An exotic atom with two τ⁻ and two μ⁻ around a charge 8

Two τ⁻ and two μ⁻, with masses rounded to 17 and 1, move in the continuum around a fixed point charge, with Coulomb forces alone: H = Σ (pᵢ²/(2mᵢ) − 8/rᵢ) + Σ 1/rᵢⱼ. The τ⁻ are spin-½ fermions. The μ⁻ are spin-½ fermions. Bound the lowest energy E.

Final and intermediate bounds are rounded outwards (lower ones down, upper ones up). Gaps come from the printed bounds.

1. No repulsion. The 1s orbitals have exponents 136 and 8 and energies −544 and −32, so E ≥ −2·544 − 2·32 = −1152.

2. Pair projections. By Cauchy–Schwarz, 1/rᵢⱼ is at least 1/⟨rᵢⱼ⟩ times the projector on both being in 1s. For 1s exponents a and b, ⟨r⟩ = 3/(2a) + 3/(2b) − (3a² + 7ab + 3b²)/(2(a + b)³). With lengths in units of 1/8:
τ⁻τ⁻: ⟨r⟩ = 35/(16·17) ≤ 0.1287, and 8/0.1287 ≥ 62.16
τ⁻μ⁻: ⟨r⟩ = 3/34 + 3/2 − (3·17² + 7·17 + 3·1²)/(2·18³) ≤ 1.504, and 8/1.504 ≥ 5.31
μ⁻μ⁻: ⟨r⟩ = 35/16 ≤ 2.188, and 8/2.188 ≥ 3.65
Leaving 1s costs at least 408 for τ⁻ and 24 for μ⁻. The projectors commute, so it's enough to list the extra energy by how many of each species stay in 1s:
(2, 2): 62.16 + 4·5.31 + 3.65 = 87.05
(2, 1): 24 + 62.16 + 2·5.31 = 96.78
(2, 0): 2·24 + 62.16 = 110.16
(1, 2): 408 + 2·5.31 + 3.65 = 422.27
In all other cases the excitations alone cost more than the first row. The least is at (2, 2), so E ≥ −1152 + 87.05 ≥ −1065.0.

3. A trial state. The orbital e^(−ar) has ⟨p²⟩ = a² and ⟨1/r⟩ = a, and repels e^(−br) by ab(a² + 3ab + b²)/(a + b)³. Use e^(−130r) for τ⁻ and e^(−6r) for μ⁻, with opposite spins for the two τ⁻ and for the two μ⁻.
τ⁻: 130²/34 − 8·130 ≤ −542.9
μ⁻: 6²/2 − 8·6 = −30
τ⁻τ⁻: ⟨1/r⟩ = 5·130/8 = 81.25
τ⁻μ⁻: ⟨1/r⟩ = 130·6·(130² + 3·130·6 + 6²)/136³ ≤ 5.98
μ⁻μ⁻: ⟨1/r⟩ = 5·6/8 = 3.75
E ≤ −2·542.9 − 2·30 + 81.25 + 4·5.98 + 3.75 ≤ −1036.8.

Result: −1065.0 ≤ E ≤ −1036.8. The gap is 24.5% of the trial energy's rise above step 1, 115.2. The trial orbitals correspond to charges of about 7.65 for τ⁻ and 6.00 for μ⁻.

Second case. Two τ⁻ and two μ⁻, with masses rounded to 17 and 1, move in the continuum around a fixed point charge, with Coulomb forces alone: H = Σ (pᵢ²/(2mᵢ) − 12/rᵢ) + Σ 1/rᵢⱼ.

1. No repulsion. The 1s orbitals have exponents 204 and 12 and energies −1224 and −72, so E ≥ −2·1224 − 2·72 = −2592.

2. Pair projections. With lengths in units of 1/12:
τ⁻τ⁻: ⟨r⟩ = 35/(16·17) ≤ 0.1287, and 12/0.1287 ≥ 93.24
τ⁻μ⁻: ⟨r⟩ = 3/34 + 3/2 − (3·17² + 7·17 + 3·1²)/(2·18³) ≤ 1.504, and 12/1.504 ≥ 7.97
μ⁻μ⁻: ⟨r⟩ = 35/16 ≤ 2.188, and 12/2.188 ≥ 5.48
Leaving 1s costs at least 918 for τ⁻ and 54 for μ⁻.
(2, 2): 93.24 + 4·7.97 + 5.48 = 130.6
(2, 1): 54 + 93.24 + 2·7.97 = 163.18
(2, 0): 2·54 + 93.24 = 201.24
(1, 2): 918 + 2·7.97 + 5.48 = 939.42
In all other cases the excitations alone cost more than the first row. The least is at (2, 2), so E ≥ −2592 + 130.6 = −2461.4.

3. A trial state. Use e^(−200r) for τ⁻ and e^(−10r) for μ⁻, with opposite spins for the two τ⁻ and for the two μ⁻.
τ⁻: 200²/34 − 12·200 ≤ −1223.5
μ⁻: 10²/2 − 12·10 = −70
τ⁻τ⁻: ⟨1/r⟩ = 5·200/8 = 125
τ⁻μ⁻: ⟨1/r⟩ = 200·10·(200² + 3·200·10 + 10²)/210³ ≤ 9.96
μ⁻μ⁻: ⟨1/r⟩ = 5·10/8 = 6.25
E ≤ −2·1223.5 − 2·70 + 125 + 4·9.96 + 6.25 ≤ −2415.9.

Result: −2461.4 ≤ E ≤ −2415.9. The gap is 25.8% of the trial energy's rise above step 1, 176.1. The trial orbitals correspond to charges of about 11.8 for τ⁻ and 10.0 for μ⁻.